The hyperfine ground state of a donor with 59 nuclei

A spin 1/2, S₁, has H = Σ A S₁·I (model values, MHz) with 1 × ³¹P (I = 1/2, A = 40), 2 × ²⁹Si (I = 1/2, A = 30), 4 × ²⁹Si (I = 1/2, A = 20), 4 × ²⁹Si (I = 1/2, A = 12), 12 × ²⁹Si (I = 1/2, A = 8), 12 × ²⁹Si (I = 1/2, A = 3) and 24 × ²⁹Si (I = 1/2, A = 1). Bound the lowest energy E₀.

Bounds are rounded outwards (lower ones down, upper ones up), term by term in the sums for δ. Errors come from the printed bounds.

E₀ is at least the sum of the minima of H's parts, and for spins a ≤ b a dot product lies between −a(b+1) and ab. Nucleus by nucleus, E₀ ≥ −40×(1/2)×(1/2 + 1) − 2×30×(1/2)×(1/2 + 1) − 4×20×(1/2)×(1/2 + 1) − 4×12×(1/2)×(1/2 + 1) − 12×8×(1/2)×(1/2 + 1) − 12×3×(1/2)×(1/2 + 1) − 24×1×(1/2)×(1/2 + 1) = −288.

Call the groups' total spins S₂ to S₈. A star of bonds has no sign problem, so by Perron–Frobenius the ground state has each at its largest size, K = 1/2 for S₂, 2×1/2 = 1 for S₃, 4×1/2 = 2 for S₄, 4×1/2 = 2 for S₅, 12×1/2 = 6 for S₆, 12×1/2 = 6 for S₇ and 24×1/2 = 12 for S₈. Lieb–Mattis gives its total spin, S = |1/2 + 1 + 2 + 2 + 6 + 6 + 12 − 1/2| = 29. The collinear state gives E₀ ≤ −(1/2)×(40×1/2 + 30×1 + 20×2 + 12×2 + 8×6 + 3×6 + 1×12) = −96, and group by group E₀ ≥ −40×(1/2)×(1/2 + 1) − 30×(1/2)×(1 + 1) − 20×(1/2)×(2 + 1) − 12×(1/2)×(2 + 1) − 8×(1/2)×(6 + 1) − 3×(1/2)×(6 + 1) − 1×(1/2)×(12 + 1) = −153.

Slice the couplings into nested layers, each with one coupling to a sum of spins S(…):
  10 S₁·S₂ ≥ −10×(1/2)×(1/2 + 1) = −7.5
  10 S₁·S(2,3) ≥ −10×(1/2)×(3/2 + 1) = −12.5
  8 S₁·S(2,3,4) ≥ −8×(1/2)×(7/2 + 1) = −18
  4 S₁·S(2,3,4,5) ≥ −4×(1/2)×(11/2 + 1) = −13
  5 S₁·S(2…6) ≥ −5×(1/2)×(23/2 + 1) = −31.25
  2 S₁·S(2…7) ≥ −2×(1/2)×(35/2 + 1) = −18.5
  S₁·S(2…8) ≥ −1×(1/2)×(59/2 + 1) = −15.25
So E₀ ≥ −116.

For spin 1/2 and A > 0 the ground state has every group up and the central spin down, mixed with single flip-flops. Its energy is −ΣAK/2 − δ, where the secular equation reads δ = Σ A²K/(2ΣAK + 2δ − A). Here 2ΣAK = 384 and A²K = 40²×1/2 = 800, 30²×1 = 900, 20²×2 = 800, 12²×2 = 288, 8²×6 = 384, 3²×6 = 54, 1²×12 = 12. The right side falls with δ, so upper and lower bounds alternate, starting from half the largest A:
  δ ≤ 20 gives δ ≥ 800/384 + 900/394 + 800/404 + 288/412 + 384/416 + 54/421 + 12/423 ≥ 2.083 + 2.284 + 1.98 + 0.699 + 0.923 + 0.128 + 0.028 = 8.125
  δ ≥ 8.125 gives δ ≤ 800/360.25 + 900/370.25 + 800/380.25 + 288/388.25 + 384/392.25 + 54/397.25 + 12/399.25 ≤ 2.221 + 2.431 + 2.104 + 0.742 + 0.979 + 0.136 + 0.031 = 8.644
  δ ≤ 8.644 gives δ ≥ 800/361.288 + 900/371.288 + 800/381.288 + 288/389.288 + 384/393.288 + 54/398.288 + 12/400.288 ≥ 2.2142 + 2.4239 + 2.0981 + 0.7398 + 0.9763 + 0.1355 + 0.0299 = 8.6177
  δ ≥ 8.6177 gives δ ≤ 800/361.2354 + 900/371.2354 + 800/381.2354 + 288/389.2354 + 384/393.2354 + 54/398.2354 + 12/400.2354 ≤ 2.2147 + 2.4244 + 2.0985 + 0.74 + 0.9766 + 0.1356 + 0.03 = 8.6198
So E₀ ≥ −(384/4 + 8.6198) = −104.6198, and E₀ ≤ −104.6177.

From above, couple spins of sizes a and b to c (a ⊗ b → c), step by step. In a coupled state Sᵢ acts as gᵢS(X) (projection theorem), with g = 1 at first. Joining X to Y adds the energy G times the product S(X)·S(Y), where G = Σ A gᵢgⱼ over the bonds between them:
  Align S(2…6) to 23/2: g = 1/23 for spin 1/2, 2/23 for spin 1, 4/23 for spin 2 and 12/23 for spin 6.
  Align S(7,8) to 18: g = 1/3 for spin 6 and 2/3 for spin 12.
  S₁ with S(2…6), 1/2 ⊗ 23/2 → 11: product (132 − 0.75 − 143.75)/2 = −6.25, G = 40×(1/23) + 30×(2/23) + 20×(4/23) + 12×(4/23) + 8×(12/23) = 324/23, energy −2025/23; g scales by (0.75 − 6.25)/132 = −1/24 and 25/24.
  S(1…6) with S(7,8), 11 ⊗ 18 → 29: product (870 − 132 − 342)/2 = 198, G = 3×(−1/24)×(1/3) + 1×(−1/24)×(2/3) = −5/72, energy −13.75.
So E₀ ≤ −2025/23 − 13.75 = −9365/92, with S = 29.

Diagonalizing 8 states certifies −104.6194 ≤ E₀ ≤ −104.6193 MHz. Measured from the upper end, and relative to the 8.6193 that it gains below the collinear state, the errors are 2128% for nuclei, 561% for groups, 132% for layers, <0.01% for δ's lower bound on E₀ and 33% for the coupled state. At total Sᶻ = 29, ⟨Sᶻ⟩ ≈ −0.456 for S₁, 0.488 for S₂, 0.988 for S₃, 1.989 for S₄, 1.996 for S₅, 5.995 for S₆, 5.999 for S₇ and 12.000 for S₈, which add up to it apart from rounding.